Zero-point isotope shift between ¹⁰B²⁸Si⁻ and ¹¹B²⁸Si⁻

The ³Π state of ¹⁰B²⁸Si⁻, not rotating and with electron spin ignored, is modelled in cm⁻¹ on the whole line by

H = −5.85252 d²/dx² + V, V = 28940y² + 700y³ − 600y⁵, y = 1 − e⁻ˣ < 1.

Here x = 1.6(r − 1.875) for a bond length r in Å, and the reduced mass 7.37384 u gives the kinetic coefficient K = 5.85252. V was fitted to CCSD(T)/def2-TZVPPD energies from 1.61 to 2.28 Å (rms error 6 cm⁻¹ about its unrounded minimum) and made to keep a single well outside that range; the rounded numbers define H.

For ¹¹B²⁸Si⁻ (reduced mass 7.90039 u) V is the same and K = 5.46246. With E(K) the lowest eigenvalue, bound Δ = E(5.85252) − E(5.46246), and the rms spread of r in ¹⁰B²⁸Si⁻. All claims are about this model, not about experiment.

Bounds, including derived ones and any figure marked "at least", are rounded outwards (lower ones down, upper ones up). Percentages of Δ come from the printed bounds, and ⟨V⟩ is the printed upper bound less the kinetic energy.

Sturm's theorem gives V ≥ 28665(y + 0.00018)² − 0.1, a Morse curve, so at each K used below

E(K) ≥ 1.00018√(28665K) − K/4 − 0.1.

This is 408.09 for ¹⁰B²⁸Si⁻ and 394.30 for ¹¹B²⁸Si⁻. The state exp(−px − be⁻ˣ) has kinetic energy Kp/2. For ¹⁰B²⁸Si⁻, p = 69.82 and b = 70.3 give 204.31147 and ⟨V⟩ ≈ 205.80831, so E ≤ 410.11978, with energy variance 0.9577. For ¹¹B²⁸Si⁻, p = 72.32 and b = 72.8 give 197.52255 and ⟨V⟩ ≈ 198.74147, so E ≤ 396.26402, with energy variance 0.9181. From V ≥ 28700(y + 0.0006)² − 2, the next levels are at least 1215 and 1174.2. Temple's inequality subtracts 0.9577/804.88 and 0.9181/777.94, leaving the lower bounds 410.11858 and 396.26283.

Subtracting gives 11.8 ≤ Δ ≤ 15.9 with the Morse bound. But H is linear in K, so E(K) is concave, and the slope Δ/0.39006 lies between those of chords reaching a distance h further out on either side, to fictitious masses. Errors in E are then multiplied by 0.39006/h, while curvature costs more as h grows. With h = 0.8, the Morse formula gives E(6.65252) ≥ 435 and E(4.66246) ≥ 364.38, so

(435 − 410.11978)/0.8 ≤ Δ/0.39006 ≤ (396.26402 − 364.38)/0.8, or 12.1 ≤ Δ ≤ 15.6.

The table repeats this with three grades of bound on E, each also calculated at the fictitious masses. The last multiplies the trial state by a sextic in y (4 ms per mass), which gives [410.1193617, 410.1193618] and [396.2636173, 396.2636174] for the two real ones.

Δ from | Morse | Temple | Temple, 7 functions
subtraction | [11.8, 15.9] | [13.8545, 13.8570] | [13.8557443, 13.8557445]
h = 3 | [11.8, 17.1] | [12.2, 16.9] | [12.2, 16.9]
h = 0.8 | [12.1, 15.6] | [13.1, 14.7] | [13.1, 14.7]
h = 0.2 | [9.4, 18.0] | [13.50, 14.24] | [13.50, 14.24]
h = 0.05 | [−3, 30] | [13.58, 14.15] | [13.59, 14.14]
h = 0.01 | [−66, 91] | [13.55, 14.16] | [13.61, 14.11]

With the Morse bound, chords at h = 0.8 narrow the width from 30% of Δ to 25%. With Temple's, subtraction (0.018% of Δ) beats the best chords (4.1%, at h = 0.05). With 7 functions, subtraction (1.4×10⁻⁶% of Δ) beats the best chords (3.6%, at h = 0.01). The table's best ends give 13.8557443 ≤ Δ ≤ 13.8557445 cm⁻¹. The harmonic rule √28940·(√5.85252 − √5.46246) = 13.95094 is too high by at least 0.095; less the Morse term 0.39006/4 it is 13.85343, too low by at least 0.0023.

The slope dE/dK is ⟨−d²/dx²⟩. Chords to K = 5.85252 ± 0.006, with 11 functions, put it between 34.9068 and 34.9249, so Heisenberg's inequality gives Var x ≥ 1/(4·34.9249). In the other direction, the sum rule Σₙ(Eₙ − E₀)|x₀ₙ|² = 5.85252 gives Var x ≤ 5.85252/(E₁ − E₀). From V ≥ 28700(y + 0.0008)² − 2, E₂ ≥ 2012, and Lehmann's method with 10 functions proves E₁ − E₀ ≥ 811.791. Dividing by the scale 1.6 Å⁻¹, the rms spread of r in ¹⁰B²⁸Si⁻ lies in [5.287, 5.307] pm. A grid solution has 5.298 pm, with 0.69% of the sum rule beyond n = 1 (both uncertified). The harmonic value 5.2702 pm is too low by at least 0.016 pm.

Gaps and ratios use the printed bounds unless stated. Intermediate decimals and uncertified values are each rounded from full precision, but the Morse term is subtracted from the harmonic rule as printed.